Twelve s and d bosons between the U(5) and SU(3) limits: the lowest L = 6 level

In the interacting boson model of a nucleus, twelve bosons occupy one s and five d states. With n_d the number of d bosons, d̃_m = (−1)^m d_(−m) and T_k = [d† × d̃] coupled to rank k,
H = 40 n_d − Q·Q + 5 T₃·T₃, Q = d†s + s†d̃ − (√7/2) T₂,
in units of the quadrupole strength. Bound E, the lowest energy with angular momentum L = 6.

After allowing for any numerical error, bounds are rounded outwards (lower ones down, upper ones up), and gaps come from the printed numbers. In the pair matrices, diagonal elements are rounded down, and the others away from zero.

Q is a generator of SU(3), and Q·Q = C/2 − 3L(L + 1)/8, with the Casimir C = λ² + μ² + λμ + 3λ + 3μ. Also T₃·T₃ = τ(τ + 3)/2 − L(L + 1)/10, with τ the d bosons' seniority. So at L = 6, H = f − 0.5 C, with f = 40 n_d + 2.5 τ(τ + 3) − 5.25, and E is at least the sum of the parts' minima. This L allows τ = 3, 4, 5, 6, 7, … with n_d = τ, τ + 2, …, and f is least at n_d = 3, τ = 3. With C ≤ 24·27 (at λ = 24, μ = 0), E ≥ 159.75 − 324 ≥ −164.25.

H is also a sum over 66 pairs, once one-body terms are shared among 11 partners. On the pair states (s², d²) of spin 0, (sd, d²) of spin 2 and d² of spin 4, the pair Hamiltonian, rounded so that its lowest eigenvalues can only fall, is [−0.9091, −4.4722; −4.4722, −9.4546], [1.5681, 3.7417; 3.7417, 16.7954] and 8.0454, with lowest eigenvalues ≥ −11.3671, 0.6983 and 8.0454. So E ≥ 66·(−11.3671) ≥ −750.23. Fixing ⟨L·L⟩ = 42 gives −175.54. That optimum is no state, since its unrounded moments give ⟨|d†s − s†d̃|²⟩ ≈ −145 and ⟨T₃·T₃⟩ ≈ −21.

Squares of one-body operators can't be negative, so they can be subtracted from H first, as can any multiple of L·L − 42, which vanishes in this sector. The best choice, rounded, is O₁†·O₁ + 1.04 (L·L − 42), with O₁ = −0.7 d†s + 1.1 s†d̃ + 0.1 (√7/2) T₂. The pair matrices become [−0.6928, −1.0286; −1.0286, 2.2945], [−0.3716, 3.6669; 3.6669, 22.347] and −0.9805, with lowest eigenvalues ≥ −1.0128, −0.9488 and −0.9805. So E ≥ 66·(−1.0128) ≥ −66.85. Unrounded, the bound is −65.01. Reoptimized, it falls to −95.20 without the squares of rank 2, while any other one kind can be left out to these digits.

The lowest L = 6 states of the three symmetry limits, and diagonalization (243 states), give upper bounds. The relaxations' moments are uncertified.
source | bound on E | ⟨n_d⟩ | ⟨n_d²⟩ | ⟨Q·Q⟩ | ⟨T₃·T₃⟩
U(5) vibrator | ≤ 33.76 | 3.00 | 9.00 | 110.25 | 4.80
O(6) γ-soft rotor | ≤ 52.10 | 5.77 | 36.00 | 202.67 | 4.80
SU(3) rotor | ≤ 64.51 | 7.96 | 65.89 | 308.25 | 10.90
diagonalization | ≤ −19.75 | 4.46 | 21.91 | 230.84 | 6.50
with squares (30 ms) | ≥ −65.01 | 3.99 | 24.16 | 225.92 | 0.25
pairs and L·L (20 ms) | ≥ −175.54 | 5.51 | 66.09 | 289.64 | −21.24
So −65.01 ≤ E ≤ −19.75, with the lower bound from the unrounded squares, which aren't printed. Relative to the quadrupole energy 230.84, the gaps are 63% for the separate Casimirs, 67% for pairs with ⟨L·L⟩ fixed and 20% with squares. Those last two fix only the mean of L·L, and mixing 7/100 of the true L = 24 level into the L = 0 one meets that at the energy (7/100)·531.00 + (93/100)·(−97.48) ≈ −53.49, which no positivity condition could exclude.

Two lower bounds and the upper bound, for even L up to 8:
L | Casimirs | with squares | E ≤
0 | −324.00 | −106.29 | −97.48
2 | −274.75 | −100.84 | −80.09
4 | −221.50 | −87.46 | −53.82
6 | −164.25 | −65.01 | −19.75
8 | −103.00 | −33.80 | 21.08
E(2) − E(0) lies between −3.36 and 26.20, so these bounds don't order the two.